Two-electron density-matrix bounds for the cyanide ion (CN⁻), (8e, 7o)

The bond length is set to 1.18 Å. H is the Coulomb Hamiltonian of 8 electrons in the 7 natural orbitals of a ¹A₁ CASSCF/cc-pVDZ solution, with 3 inner orbitals (3 a₁) kept full. This finite model is defined by its integrals in double precision, and its lower bounds say nothing about the continuum.

Orbitals (C2v labels; main atomic weights):
1 (a₁): mixed σ; C 2s 56%, C 2p 20%
2 (a₁): σ; N 2p 47%, C 2p 43%
3 (b₁), 4 (b₂): π; N 2p 59%, C 2p 41%
5 (b₁), 6 (b₂): π*; C 2p 58%, N 2p 41%
7 (a₁): σ*; C 2p 34%, N 2p 22%, C 2s 21%

The determinant Φ with occupations |2222000⟩ lies at −92.2956 hartree. E is H's lowest singlet eigenvalue, in millihartree (mEh) from there, and −E will be called the correlation energy. How closely does each positivity condition bound E, and what does it forbid?

Energy bounds are rounded outwards (lower ones down, upper ones up). The gaps and percentages that follow come from the printed numbers, and are rounded down where marked ≥.

⟨H⟩ is linear in the one- and two-electron density matrices (the moments), so its minimum under conditions that every state obeys is a lower bound, here certified in interval arithmetic. The minimizing moments are called the optimum. With annihilators a, occupations n = a†a and their total N, ⟨B†B⟩ ≥ 0 for any linear combination B of monomials aa (D), a†a† (Q) or a†a (G). For aaa (T1) or a†aa (T2), the three-electron terms cancel in ⟨B†B + BB†⟩ ≥ 0. The moments are spin-invariant, and obey the sum rules ⟨X(N − 8)⟩ = ⟨XS_z⟩ = 0 for X = 1 or a†a. So the 8 electrons form 10 singlet and 18 triplet pairs, and the 6 holes 6 and 9. The 209 distinct moments fill blocks of these sizes.
operators | A₁ | A₂ | B₁ | B₂
D, Q, spin 0 | 12 | 4 | 6 | 6
D, Q, spin 1 | 5 | 4 | 6 | 6
G, spin 0 | 17 | 8 | 12 | 12
G, spin 1 | 17 | 8 | 12 | 12
T1, spin 1/2 | 32 | 24 | 28 | 28
T1, spin 3/2 | 7 | 12 | 8 | 8
T2, spin 1/2 | 99 | 72 | 86 | 86
T2, spin 3/2 | 39 | 36 | 36 | 36

H couples Φ by V = 233 mEh to a function with occupations |2211110⟩ that lies Δ = 1199 above it, so those two alone reach about Δ/2 − √(V² + Δ²/4) = −44. Full CI (142 ¹A₁ functions) gives a state Ψ with the leading weights |2222000⟩ 0.936, |2211110⟩ 0.017, |2202200⟩ 0.013, |2220020⟩ 0.013, |2112101⟩ 0.0054, |2121011⟩ 0.0054 and occupations 1.991, 1.983, 1.947, 1.947, 0.057, 0.057, 0.018. Ψ proves E ≤ −117.967 and is numerically exact, so a lower bound's gap to that is its own slack. Among cheaper upper bounds, CISD (30 functions) gives −110.6, CISDT (72 functions) gives −111.2 and CISDTQ (121 functions) gives −117.836.

In the ladder, Pauli caps each spin orbital at one electron. An eigenvalue is the least value of a condition's mean square over B with coefficients of norm 1, and the last column has those below −10⁻⁵ of the next two conditions, at each optimum.
conditions | E ≥ | gap | gap over −E | seconds | eigenvalues
D | −3382 | 3264.033 | 2767% | 0.04 | Q −2.9, G −12
D+Pauli | −2399 | 2281.033 | 1934% | 0.03 | Q −1.0, G −6.0
DQ | −647 | 529.033 | 448% | 0.04 | G −1.1, T1 −0.24
DG | −137.85 | 19.883 | 17% | 0.07 | Q −0.046, T1 −0.038
DQG | −123.62 | 5.653 | 4.8% | 0.09 | T1 −0.0045, T2 −0.0068
DQG+T1 | −121.51 | 3.543 | 3.0% | 0.2 | T2 −0.0016
DQG+T2 | −118.614 | 0.647 | 0.55% | 0.7 | –
DQG+T1+T2 | −118.614 | 0.647 | 0.55% | 0.8 | –

D alone lets orbital 1 [mixed σ] hold 3.84 electrons, and Pauli closes 30% of the D gap.

The D+Pauli optimum violates Q, for example on orbital 1 [mixed σ]. For B = a†₁↑a†₁↓, B†B = (1−n₁↑)(1−n₁↓) = 1 − n₁↑ − n₁↓ + n₁↑n₁↓ has the mean 0.005 in Ψ, but −0.557 in that optimum. In all, Q closes 77% of the D+Pauli gap. Imposing this inequality alone gives E ≥ −2352, or 2.7% of the gain from Q.

The DQ optimum violates G, for example on orbitals 2 [σ], 3, 4 [π], 5, 6 [π*] and 7 [σ*]. Take B₁ = a†₆↓a₄↓, B₂ = a†₃↓a₅↓ and B₃ = a†₂↑a₇↑.
rounded mean of | Ψ | DQ
B₁†B₁ = n₄↓(1−n₆↓) = n₄↓ − n₄↓n₆↓ | 0.970 | 0.880
B₂†B₂ = (1−n₃↓)n₅↓ = n₅↓ − n₃↓n₅↓ | 0.025 | 0.115
B₃†B₃ = (1−n₂↑)n₇↑ = n₇↑ − n₂↑n₇↑ | 0.008 | 0.099
B₁†B₂ = a†₄↓a₆↓a†₃↓a₅↓ = a†₃↓a†₄↓a₆↓a₅↓ | −0.050 | −0.315
B₁†B₃ = a†₄↓a₆↓a†₂↑a₇↑ = −a†₂↑a†₄↓a₇↑a₆↓ | 0.044 | 0.296
B₂†B₃ = a†₅↓a₃↓a†₂↑a₇↑ = −a†₂↑a†₅↓a₇↑a₃↓ | −0.009 | 0.008
For B = B₁ + 2B₂ − 2B₃, the last column gives ⟨B†B⟩ = 0.880 + 4×0.115 + 4×0.099 − 4×0.315 − 4×0.296 − 8×0.008 = −0.772, against 0.798 in Ψ. In all, G closes 99% of the DQ gap. Imposing this 3×3 block alone gives E ≥ −609, or 7.3% of the gain from G. All of G on these 6 orbitals gives E ≥ −134.18, or 98% of that gain.

The DG optimum violates Q, for example on orbitals 1 [mixed σ], 3 [π] and 5 [π*]. Take B₁ = a†₅↑a†₅↓, B₂ = a†₃↑a†₃↓ and B₃ = a†₁↑a†₁↓.
rounded mean of | Ψ | DG
B₁†B₁ = (1−n₅↑)(1−n₅↓) = 1 − n₅↑ − n₅↓ + n₅↑n₅↓ | 0.960 | 0.959
B₂†B₂ = (1−n₃↑)(1−n₃↓) = 1 − n₃↑ − n₃↓ + n₃↑n₃↓ | 0.015 | 0.017
B₃†B₃ = (1−n₁↑)(1−n₁↓) = 1 − n₁↑ − n₁↓ + n₁↑n₁↓ | 0.005 | 0.008
B₁†B₂ = a₅↓a₅↑a†₃↑a†₃↓ = a†₃↑a†₃↓a₅↓a₅↑ | −0.116 | −0.136
B₁†B₃ = a₅↓a₅↑a†₁↑a†₁↓ = a†₁↑a†₁↓a₅↓a₅↑ | −0.046 | −0.108
B₂†B₃ = a₃↓a₃↑a†₁↑a†₁↓ = a†₁↑a†₁↓a₃↓a₃↑ | 0.006 | −0.001
For B = B₁ + 3B₂ + 3B₃, the last column gives ⟨B†B⟩ = 0.959 + 9×0.017 + 9×0.008 − 6×0.136 − 6×0.108 − 18×0.001 = −0.298, against 0.276 in Ψ. In all, Q closes 72% of the DG gap. Imposing this 3×3 block alone gives E ≥ −135.59, or 16% of the gain from Q. All of Q on these 3 orbitals gives E ≥ −135.47, or 17% of that gain.

The DQG optimum violates T1, for example on orbitals 1 [mixed σ], 3, 4 [π] and 5, 6 [π*]. Take B₁ = a₄↑a₃↑a₁↑ and B₂ = a₆↑a₅↑a₁↑ (braces are anticommutators).
rounded mean of | Ψ | DQG
{B₁†, B₁} = n₁↑n₃↑n₄↑ + (1−n₁↑)(1−n₃↑)(1−n₄↑) = 1 − n₁↑ − n₃↑ − n₄↑ + n₁↑n₃↑ + n₁↑n₄↑ + n₃↑n₄↑ | 0.9464 | 0.9432
{B₂†, B₂} = n₁↑n₅↑n₆↑ + (1−n₁↑)(1−n₅↑)(1−n₆↑) | 0.0038 | 0.0012
{B₁†, B₂} = [n₁↑ + (1−n₁↑)]a†₃↑a†₄↑a₆↑a₅↑ = a†₃↑a†₄↑a₆↑a₅↑ | −0.0501 | −0.0496
In the last column the cross term's size exceeds the Cauchy–Schwarz limit √(0.9432×0.0012) = 0.0336. For B = B₁ + 13B₂, ⟨B†B + BB†⟩ = 0.9432 + 169×0.0012 − 26×0.0496 = −0.1436, against 0.2860 in Ψ. In all, T1 closes 37% of the DQG gap. Imposing this 2×2 block alone gives E ≥ −123.55, or 3.3% of the gain from T1. All of T1 on these 5 orbitals gives E ≥ −123.14, or 23% of that gain.

The DQG optimum violates T2, for example on orbitals 1 [mixed σ], 3, 4 [π] and 5, 6 [π*]. Take B₁ = a†₅↓a₄↑a₁↑ and B₂ = a†₃↓a₆↑a₁↑.
rounded mean of | Ψ | DQG
{B₁†, B₁} = n₁↑n₄↑(1−n₅↓) + (1−n₁↑)(1−n₄↑)n₅↓ = n₅↓ + n₁↑n₄↑ − n₁↑n₅↓ − n₄↑n₅↓ | 0.9498 | 0.9491
{B₂†, B₂} = n₁↑(1−n₃↓)n₆↑ + (1−n₁↑)n₃↓(1−n₆↑) | 0.0093 | 0.0067
{B₁†, B₂} = −[n₁↑ + (1−n₁↑)]a†₃↓a†₄↑a₆↑a₅↓ = −a†₃↓a†₄↑a₆↑a₅↓ | 0.0760 | 0.0849
In the last column the cross term's size exceeds the Cauchy–Schwarz limit √(0.9491×0.0067) = 0.0797. For B = B₁ − 10B₂, ⟨B†B + BB†⟩ = 0.9491 + 100×0.0067 − 20×0.0849 = −0.0789, against 0.3598 in Ψ. In all, T2 closes 89% of the DQG gap. Imposing this 2×2 block alone gains next to nothing. All of T2 on these 5 orbitals gives E ≥ −122.71, or 18% of the gain from T2.

The DQG+T1 optimum violates T2, for example on orbitals 1 [mixed σ] and 7 [σ*]. For B = a†₁↓a₇↓a₁↑, {B†, B} = n₁↑(1−n₁↓)n₇↓ + (1−n₁↑)n₁↓(1−n₇↓) = n₁↓ − n₁↑n₁↓ + n₁↑n₇↓ − n₁↓n₇↓ has the mean 0.0002 in Ψ, but −0.0002 in that optimum. In all, T2 closes 82% of the DQG+T1 gap. Imposing this inequality alone gives E ≥ −121.46, or 1.7% of the gain from T2. All of T2 on these 2 orbitals gives E ≥ −121.41, or 3.5% of that gain.

The optima's moments, here and above, are uncertified. In this selection, n with no arrow counts both spins, and S is an orbital's spin.
rounded mean of | Ψ | DQG+T1+T2 | DQG+T1 | DQG | DQ
n₁ | 1.991 | 1.990 | 1.989 | 1.988 | 1.982
n₂ | 1.983 | 1.983 | 1.982 | 1.981 | 1.799
n₃, n₄ | 1.947 | 1.946 | 1.943 | 1.942 | 1.770
n₅, n₆ | 0.057 | 0.058 | 0.062 | 0.065 | 0.240
n₇ | 0.018 | 0.018 | 0.019 | 0.019 | 0.200
a†₅↑a†₅↓a₃↓a₃↑ | −0.116 | −0.117 | −0.121 | −0.122 | −0.315
a†₇↑a†₇↓a₂↓a₂↑ | −0.049 | −0.049 | −0.053 | −0.060 | −0.283
a†₅↑a†₅↓a₁↓a₁↑ | −0.046 | −0.046 | −0.049 | −0.052 | −0.075
S₃·S₅ | −0.015 | −0.014 | −0.015 | −0.014 | −0.001
S₂·S₇ | −0.008 | −0.007 | −0.008 | −0.007 | 0.000

So −118.614 ≤ E ≤ −117.967. CISD provably holds at least 110.6/123.62 ≥ 89.4% of the correlation energy by DQG, and 110.6/118.614 ≥ 93.2% by DQG+T1+T2.